Electron capture from B⁴⁺ (n = 3) into N⁶⁺ (n = 4)

An electron in ℝ³ has H = −½Δ − 7/r_A − 5/r_B in atomic units, with A and B fixed R apart. In ξ = (r_A+r_B)/R and η = (r_B−r_A)/R, the level 6hσ of NB¹¹⁺ has axial angular momentum m = 0, no node in ξ and 5 nodes in η, and 7iσ has one more in η (the names are those of the united atom). How close do their energies E come for 10 ≤ R ≤ 16?

Bounds are rounded outwards (lower ones down, upper ones up). Percentages and the tables' bounds on the gap come from the printed numbers.

A's n = 4 parabolic state with n₁ = 0, n₂ = 3 has E ≈ −49/32 − 5/R − 90/(7R²) − 1560/(49R³), and B's n = 3 state with n₂ = 2 has E ≈ −25/18 − 7/R − 63/(5R²) − 504/(25R³). To order 1/R these uncertified curves meet at 2/(41/288) = 14.0, and with all their terms at 13.5. Their combinations have 3 + 2 = 5 or 6 nodes in η.

With E = −2p²/R², 2r_Ar_B(H−E) is the sum of X = −∂(ξ²−1)∂ + p²(ξ²−1) − 12Rξ on ξ > 1 and Y = −∂(1−η²)∂ + p²(1−η²) − 2Rη on |η| < 1. Both levels use X's lowest eigenvalue α, with Y's sixth or seventh β. Those never coincide, so 6hσ and 7iσ can't cross. As α + β grows with p and vanishes at a level, the level is above a trial energy exactly when α + β > 0 there. On Laguerre and Legendre series, X and Y are diagonal plus a sum of squares. Dropping the squares beyond a cut gives exact floors under α and β, and zeroing the coefficients beyond it gives ceilings.
At R = 13.35 and p = 13.343, 6hσ has α ≤ −139.07 and β ≤ 139.02, so α + β ≤ −0.05, and 7iσ has α ≥ −139.08 and β ≥ 139.12, so α + β ≥ 0.04. In Y, 178.0(1−η²) − 26.70η crests at η = −0.08 with the value 179.0, 40.0 above 6hσ's β ≈ 139.0, so the electron has to tunnel from B to A.

At 13.35, cuts at N Laguerre and L Legendre terms give:
N | L | 6hσ | 7iσ | apart by at least | time
2 | 12 | [−3.39, −1.98] | [−2.25, −1.88] | overlap | 10 ms
2 | 14 | [−2.12, −1.99] | [−2.02, −1.97] | overlap | 10 ms
2 | 16 | [−2.016, −1.998] | [−2.005, −1.994] | overlap | 10 ms
3 | 18 | [−1.99930, −1.99886] | [−1.99716, −1.99678] | 0.0017 | 20 ms
3 | 20 | [−1.99894, −1.99890] | [−1.99687, −1.99684] | 0.00203 | 20 ms
4 | 23 | [−1.99892, −1.99891] | [−1.99685, −1.99684] | 0.00206 | 20 ms

From 10 to 16 the two trade places. The last column has each one's probability (uncertified) of being on B's side of the crest in Y's potential.
R | 6hσ | 7iσ | gap ≤ | on B
10 | [−2.272, −2.271] | [−2.202, −2.201] | 0.071 | 0.75, 0.26
12.8 | [−2.0295, −2.0294] | [−2.0233, −2.0232] | 0.0063 | 0.89, 0.11
13.2 | [−2.0067, −2.0066] | [−2.0041, −2.0040] | 0.0027 | 0.69, 0.31
13.35 | [−1.998913, −1.998912] | [−1.996843, −1.996842] | 0.00208 | 0.40, 0.60
13.5 | [−1.9919, −1.9918] | [−1.9894, −1.9893] | 0.0026 | 0.14, 0.86
14 | [−1.9710, −1.9709] | [−1.9647, −1.9646] | 0.0064 | 0.01, 0.99
16 | [−1.905, −1.904] | [−1.883, −1.882] | 0.023 | <0.01, >0.99

A table says nothing between its rows, but the product RE falls as R grows, by the virial theorem. So on a stretch [x, y] the gap is at least (y × 7iσ's floor at y − x × 6hσ's ceiling at x)/y. For instance,
on [15.82, 16], (15.82×1.909 − 16×1.883)/16 ≥ 0.00452;
on [15.66, 15.82], (15.66×1.914 − 15.82×1.89)/15.82 ≥ 0.00464;
on [15.51, 15.66], (15.51×1.918 − 15.66×1.895)/15.66 ≥ 0.00462;
on [13.3549, 13.3617], (13.3549×1.99867 − 13.3617×1.99628)/13.3617 ≥ 0.00137;
on [13.348, 13.3549], (13.348×1.99901 − 13.3549×1.99661)/13.3549 ≥ 0.00136;
on [13.3411, 13.348], (13.3411×1.99935 − 13.348×1.99695)/13.348 ≥ 0.00136;
on [10.31, 10.64], (10.31×2.234 − 10.64×2.154)/10.64 ≥ 0.0107;
on [10, 10.31], (10×2.271 − 10.31×2.179)/10.31 ≥ 0.0237.
124 stretches prove a gap of at least 0.00120, 250 stretches (8.4 s) prove 0.00190, and 484 stretches (13 s) prove 0.00203. So the least gap is in [0.00203, 0.00208], which fixes it to 2.5%; its top end is 0.15% of B⁴⁺'s n = 3 binding energy.

The slopes of the two series differ by 2/R² − 0.514/R³ − 35.0/R⁴ = 0.00984 at R = 13.4. With that, Landau–Zener theory (no bound) gives even odds of capture in one passage at the radial speed π(0.00208)²/(2 ln 2 × 0.00984) = 0.0010.